Building Bazley's bound for ¹A₁′, ³E′ and ¹E′ in BeH₃⁵⁺ (centred triangle, R = 1.25 bohr)

Two electrons move in the continuum around fixed nuclei: H(1), H(2) and H(3) form an equilateral triangle, at a distance R from Be at its centre, where R = 1.25. In atomic units Ĥ = h₁ + h₂ + 1/r₁₂, with h = −∇²/2 − 4/r_Be − 1/r_H(1) − 1/r_H(2) − 1/r_H(3). Energies omit the nuclear repulsion, 3·4/1.25 + 3·1/2.165 ≈ 10.986. The point group is D3h, with Be at (0, 0, 0), H(1) at (1.25, 0, 0), H(2) at (−0.63, 1.08, 0) and H(3) at (−0.63, −1.08, 0). In each of the sectors ¹A₁′ (totally symmetric), ³E′ (transforming like x) and ¹E′, the levels are E₀ ≤ E₁ ≤ …, with each multiplet counted once. Which configurations carry the lower bound on E₀?

Bounds are rounded outwards (lower ones down, upper ones up). Gaps and percentages come from the printed numbers.

The states of h below −1.93 are counted by the eigenvalues above 1 of its Birman–Schwinger kernel. Expanding that in 1540 Sturmians, with a bound on the rest, shows that eigenvalue number 15 is at most 0.926, so there are only 14: 4×a₁′ + 3×e′ + 2×a₂″ + e″. Gaussian orbitals |i⟩ approximate those, and 3×a₁′ + 3×e′ + 2×a₂″ + e″ more, marked °, allow for correlation. Bounds on their residuals prove h ≥ Σ eᵢ|i⟩⟨i| − 1.93(1 − P), where P projects on all 27. These are the main ones used below, with their radius about the centre of charge, their mean inverse distance from each kind of centre (which shows where they sit) and their e:

orbital | √⟨r²⟩ | ⟨1/r_Be⟩ | ⟨1/r_H(1)⟩ | e
1a₁′ | 0.433 | 4.00 | 0.80 | −10.402
1e′ | 1.18 | 1.09 | 0.87 | −4.432
2a₁′ | 1.37 | 1.19 | 0.81 | −4.189
2e′ | 1.7 | 0.72 | 0.71 | −2.694
3a₁′ | 1.8 | 0.67 | 0.60 | −2.443
3e′ | 2.3 | 0.64 | 0.51 | −2.231
4a₁′ | 2.7 | 0.62 | 0.45 | −2.094
4e′° | 1.6 | 1.01 | 0.83 | −1.053
6a₁′° | 1.4 | 1.21 | 0.67 | −0.667
5e′° | 1.8 | 1.39 | 0.73 | −0.656
7a₁′° | 1.3 | 3.88 | 0.75 | 0.006
6e′° | 1.2 | 1.33 | 1.14 | 0.148

Without repulsion a configuration has its bare energy, the sum of its e. A state with an electron outside P is only known to lie above −10.402 − 1.93 = −12.332, a ceiling on every bound from these orbitals. Bazley's projection restores part of the repulsion: by Cauchy–Schwarz, 1/r₁₂ is at least the operator that is (Q r₁₂ Q)⁻¹ on a set Q of configurations and 0 elsewhere, so that replacement lowers every level. A bound is set either by an eigenvalue of the matrix inside Q or by something left outside. Q starts from the lowest configuration. Each later step adds the lowest one outside if that holds the bound down, and otherwise the one that gains most at that step. The first few give a certificate: with their bare energies D on a diagonal and a rounded matrix M ≥ Q r₁₂ Q, completing squares in D + M⁻¹ − x leaves as many negative ones as there are eigenvalues below x. That is done with the exact M⁻¹ and shown rounded, without terms under 0.0005, and rounding M and x can leave it a little below the table's row for the same configurations. The conclusions use each table's last row, and not these short certificates.

¹A₁′ has 7·8/2 (a₁′⊗a₁′) + 6·7/2 (e′⊗e′) + 4·5/2 (a₂″⊗a₂″) + 2·3/2 (e″⊗e″) = 62 configurations. From above, 128 correlated Gaussians give −18.4587, which leaves 2.3453 to recover from bare (1a₁′)².

added to Q | its bare energy | bound set by | E₀ ≥ | recovered
(1a₁′)² | −10.402 − 10.402 = −20.804 | Q's matrix | −18.977 | 77.9%
1a₁′ 2a₁′ | −10.402 − 4.189 = −14.591 | Q's matrix | −18.907 | 80.9%
1a₁′ 7a₁′° | −10.402 + 0.006 = −10.396 | Q's matrix | −18.844 | 83.6%
1a₁′ 4a₁′ | −10.402 − 2.094 = −12.496 | Q's matrix | −18.784 | 86.1%
1a₁′ 6a₁′° | −10.402 − 0.667 = −11.069 | Q's matrix | −18.779 | 86.3%
2a₁′ 7a₁′° | −4.189 + 0.006 = −4.183 | Q's matrix | −18.773 | 86.6%
(7a₁′°)² | 0.006 + 0.006 = 0.012 | Q's matrix | −18.768 | 86.8%
all 62 |  | Q's matrix | −18.659 | 91.5%

For the first three, with x = −18.849:

rows of M | rows of M⁻¹, to four decimals | diagonal of D + M⁻¹ − x
0.548  −0.177  −0.111 | 1.9835  0.3146  0.2819 | 0.0285
−0.177  1.324  −0.232 | 0.3146  0.8359  0.2200 | 5.0939
−0.111  −0.232  1.040 | 0.2819  0.2200  1.0407 | 9.4937

The quadratic form is about 9.494(v₃ + 0.030v₁ + 0.023v₂)² + 5.089(v₂ + 0.061v₁)² + 0.0015v₁². Outside Q nothing is below 1a₁′ 3a₁′ at −12.845, so E₀ ≥ −18.849, against the table's −18.844.

³E′ has 7·6 (a₁′⊗e′) + 6·5/2 (e′⊗e′) + 4·2 (a₂″⊗e″) + 2·1/2 (e″⊗e″) = 66 configurations. From above, 128 correlated Gaussians give −13.8981, which leaves 0.9359 to recover from bare 1a₁′ 1e′.

added to Q | its bare energy | bound set by | E₀ ≥ | recovered
1a₁′ 1e′ | −10.402 − 4.432 = −14.834 | Q's matrix | −14.004 | 88.7%
1a₁′ 3e′ | −10.402 − 2.231 = −12.633 | Q's matrix | −13.980 | 91.2%
1a₁′ 5e′° | −10.402 − 0.656 = −11.058 | Q's matrix | −13.963 | 93.1%
1e′ 2a₁′ | −4.432 − 4.189 = −8.621 | Q's matrix | −13.954 | 94.0%
1a₁′ 6e′° | −10.402 + 0.148 = −10.254 | Q's matrix | −13.949 | 94.6%
1a₁′ 2e′ | −10.402 − 2.694 = −13.096 | Q's matrix | −13.946 | 94.9%
2a₁′ 5e′° | −4.189 − 0.656 = −4.845 | Q's matrix | −13.943 | 95.2%
all 66 |  | Q's matrix | −13.912 | 98.5%

For the first three, with x = −13.964:

rows of M | rows of M⁻¹, to four decimals | diagonal of D + M⁻¹ − x
1.206  −0.319  −0.140 | 0.8897  0.1652  0.1447 | 0.0197
−0.319  2.227  −0.581 | 0.1652  0.5293  0.2170 | 1.8603
−0.140  −0.581  1.524 | 0.1447  0.2170  0.7522 | 3.6582

The quadratic form is about 3.658(v₃ + 0.040v₁ + 0.059v₂)² + 1.847(v₂ + 0.085v₁)² + 0.0007v₁². Outside Q nothing is below 1a₁′ 2e′ at −13.096, so E₀ ≥ −13.964, against the table's −13.963.

¹E′ has 7·6 (a₁′⊗e′) + 6·7/2 (e′⊗e′) + 4·2 (a₂″⊗e″) + 2·3/2 (e″⊗e″) = 74 configurations. From above, 128 correlated Gaussians give −13.7900, which leaves 1.0440 to recover from bare 1a₁′ 1e′.

added to Q | its bare energy | bound set by | E₀ ≥ | recovered
1a₁′ 1e′ | −10.402 − 4.432 = −14.834 | Q's matrix | −13.945 | 85.2%
1a₁′ 3e′ | −10.402 − 2.231 = −12.633 | Q's matrix | −13.909 | 88.6%
1a₁′ 5e′° | −10.402 − 0.656 = −11.058 | Q's matrix | −13.872 | 92.1%
1a₁′ 6e′° | −10.402 + 0.148 = −10.254 | Q's matrix | −13.856 | 93.7%
1a₁′ 2e′ | −10.402 − 2.694 = −13.096 | Q's matrix | −13.851 | 94.2%
1e′ 2e′ | −4.432 − 2.694 = −7.126 | Q's matrix | −13.848 | 94.4%
1e′ 4e′° | −4.432 − 1.053 = −5.485 | Q's matrix | −13.845 | 94.7%
all 74 |  | Q's matrix | −13.820 | 97.1%

For the first three, with x = −13.873:

rows of M | rows of M⁻¹, to four decimals | diagonal of D + M⁻¹ − x
1.124  −0.359  −0.195 | 1.0005  0.2248  0.2246 | 0.0395
−0.359  2.207  −0.610 | 0.2248  0.5619  0.2614 | 1.8019
−0.195  −0.610  1.479 | 0.2246  0.2614  0.8136 | 3.6286

The quadratic form is about 3.629(v₃ + 0.062v₁ + 0.072v₂)² + 1.783(v₂ + 0.117v₁)² + 0.0011v₁². Outside Q nothing is below 1a₁′ 2e′ at −13.096, so E₀ ≥ −13.873, against the table's −13.872.

Taking out of the full Q every configuration with an orbital of one symmetry lowers the bounds by:

orbitals | ¹A₁′ | ³E′ | ¹E′
a₁′ | 2.145 (to bare (1a₁′)²) | 0.922 (to bare 1a₁′ 1e′) | 1.014 (to bare 1a₁′ 1e′)
e′ | 0.051 | 0.922 (to bare 1a₁′ 1e′) | 1.014 (to bare 1a₁′ 1e′)
a₂″ | 0.032 | 0.004 | 0.007
e″ | 0.001 | 0.004 | 0.007

The full bounds took 16 s. In the vector that attains each (uncertified), the slack comes from the projected repulsion and from replacing h by e. Those two parts reach from the unrounded bound up to that vector's own true energy, and so need not add up to the gap to the Gaussians' upper bound. That gap is also given relative to the ionization energy (the ion's ground energy, from a separate trial function, less this level's upper bound: −10.401 + 18.458 = 8.057 for ¹A₁′, −10.401 + 13.898 = 3.497 for ³E′, −10.401 + 13.790 = 3.389 for ¹E′).

sector | leading weights | true − projected repulsion | ⟨h₁ + h₂⟩ − bare | gap
¹A₁′ | (1a₁′)² 0.989, 1a₁′ 2a₁′ 0.0069, 1a₁′ 7a₁′° 0.0018 | 2.2685 − 2.0620 = 0.2065 | 0.0129 | 0.2003 (2.5%)
³E′ | 1a₁′ 1e′ 0.985, 1a₁′ 3e′ 0.010, 1a₁′ 2e′ 0.0019 | 0.8948 − 0.8838 = 0.0110 | 0.0071 | 0.0139 (0.40%)
¹E′ | 1a₁′ 1e′ 0.971, 1a₁′ 3e′ 0.018, 1a₁′ 2e′ 0.0041 | 0.9673 − 0.9426 = 0.0247 | 0.0132 | 0.0300 (0.89%)